Completing the square for LiH₇⁹⁺ as a centred hexagonal pyramid

Nucleus 1 (charge 1) is at (0,0,0); nuclei 2–7 (charge 1) are at height z = 0, 1 from the z axis, at azimuths 0°, 60°, …, 300°; nucleus 8 (charge 3) is at (0,0,1.2). They are held fixed. An electron in ℝ³, at distances r₁, …, r₈ from them, has H = −½Δ − 1/r₁ − … − 1/r₇ − 3/r₈ in atomic units. We bound its ground energy E from below by an inequality that holds point by point.

Bounds are rounded outwards (lower ones down, upper ones up). Gaps, and the percentages of them closed, come from the printed numbers.

For any real vector field F, ‖∇ψ + Fψ‖² ≥ 0 shows that E is at least the infimum of W = V + ½div F − ½|F|², V being H's potential. With unit vectors uᵢ pointing away from the nuclei, div uᵢ = 2/rᵢ. So F = u₁ + u₂ + u₃ + u₄ + u₅ + u₆ + u₇ + 3u₈ cancels V exactly, but reaches |F| = 10 far away and proves only E ≥ −50.

The point group C₆v makes the sites within {2–7} equivalent. The distances are
site | to 1 | to 2 | to 3 | to 4 | to 5 | to 6 | to 7 | to 8
1 | 0 | 1 | 1 | 1 | 1 | 1 | 1 | 1.2
2 | 1 | 0 | 1 | 1.73 | 2 | 1.73 | 1 | 1.56
8 | 1.2 | 1.56 | 1.56 | 1.56 | 1.56 | 1.56 | 1.56 | 0

Keep those cusps but let F = Σ fᵢuᵢ weaken with tᵢ = rᵢ/(rᵢ + 1.2). Then V + ½div F = Σ [(fᵢ − Zᵢ)/rᵢ + ½uᵢ·∇fᵢ], Zᵢ being the charges. Tuning the coefficients, and then searching among round ones nearby, gives
f₁ = 1 − 0.2t₁ − 2t₁² − 0.5t₁(t₂+t₃+t₄+t₅+t₆+t₇) + 8.6t₁t₈,
f₂ = 1 − 2.8t₂ − 5.8t₂² + 0.9t₂t₁ + 3.6t₂(t₃+t₇) + 0.7t₂(t₄+t₆) − 1.4t₂t₅ − 0.8t₂t₈,
f₈ = 3 − 3.1t₈ − 6.3t₈² + 4t₈t₁ + 0.7t₈(t₂+t₃+t₄+t₅+t₆+t₇),
and the others by symmetry. Far away every t is 1, so Σ fᵢ = 4.4 + 6×(−0.3) + 1.8 = 4.4 and W = −9.68. At some nearer points, in floating point, with W from the two rounded columns before it:
point | all tᵢ | all fᵢ | V + ½div F | ½F² | W
centroid | 0.11 0.46 0.46 0.46 0.46 0.46 0.46 0.47 | 1.25 −0.11 −0.11 −0.11 −0.11 −0.11 −0.11 1.29 | −9.604 | 0.010 | −9.614
midway 1–2 | 0.29 0.29 0.42 0.52 0.56 0.52 0.42 0.52 | 1.68 0.51 −0.04 −0.31 −0.24 −0.31 −0.04 1.29 | −8.338 | 1.182 | −9.520
midway 2–3 | 0.42 0.29 0.29 0.52 0.60 0.60 0.52 0.55 | 1.96 0.51 0.51 −0.46 −0.28 −0.28 −0.46 1.39 | −7.452 | 1.951 | −9.403
midway 1–8 | 0.33 0.49 0.49 0.49 0.49 0.49 0.49 0.33 | 1.17 −0.02 −0.02 −0.02 −0.02 −0.02 −0.02 2.40 | −8.721 | 0.845 | −9.566
midway 2–8 | 0.39 0.39 0.47 0.55 0.57 0.55 0.47 0.39 | 1.36 0.32 0.01 −0.20 −0.17 −0.20 0.01 2.25 | −7.744 | 1.609 | −9.353
At a nucleus W stays finite, but can depend on the direction of approach: −9.42 ± 0.004 at 1, −8.22 ± 1.23 at 2 and −8.43 ± 0.63 at 8. The lowest value that a search finds is −9.742, at the distances 1.3, 1.4, 1.4, 1.7, 1.9, 1.9, 1.7, 0.41 from the nuclei. Points prove nothing between them, so interval arithmetic covers space, up to symmetry, with about 50000 boxes, and proves W ≥ −9.75 in all of them and beyond. Hence E ≥ −9.75.

W is concave in the coefficients, so tuning them is a convex problem. The proved floors below come from unrounded coefficients, tuned with a penalty on their size and a margin far away to spare boxes; the last column is the optimum without those, on sample points and uncertified. If ten million boxes give no proof, the penalty is raised, and the table counts only the last try. Gaps are measured from the top of −9.476 ≤ E ≤ −9.443, which 17 Sturmian shells give in 2.8 s.
terms in fᵢ | coefficients | E ≥ | gap/(−E) | boxes | time | optimum
tᵢ | 3 | −13.1 | 39% | 2000 | 0.9 s | −12.9
up to tᵢ² | 6 | −11.7 | 24% | 20000 | 0.9 s | −11.5
up to tᵢ⁴ | 12 | −10.09 | 6.9% | 2000000 | 7.3 s | −10.00
up to tᵢ², tᵢtⱼ | 15 | −9.63 | 2.0% | 700000 | 11 s | −9.59
up to tᵢ³, tᵢtⱼ | 18 | −9.58 | 1.5% | 600000 | 10 s | −9.57
up to tᵢ⁴, tᵢtⱼ, tᵢ²tⱼ, tᵢtⱼ² | 39 | −9.501 | 0.61% | 6000000 | 82 s | −9.477

From the optimum −11.5, two more powers of tᵢ close 73% of the gap, and the products tᵢtⱼ instead close 93%. Leaving out one product and its symmetric partners lowers the optimum −9.59 to −9.72 for t₁t₈ (1.2 apart), −9.72 for t₂t₈ (1.56 apart), −9.63 for t₁t₂ (1 apart) and −9.62 for t₂t₅ (2 apart), but widens the fourth row's optimal gap by under a fifth for t₂t₃ (1 apart) or t₂t₄ (1.73 apart).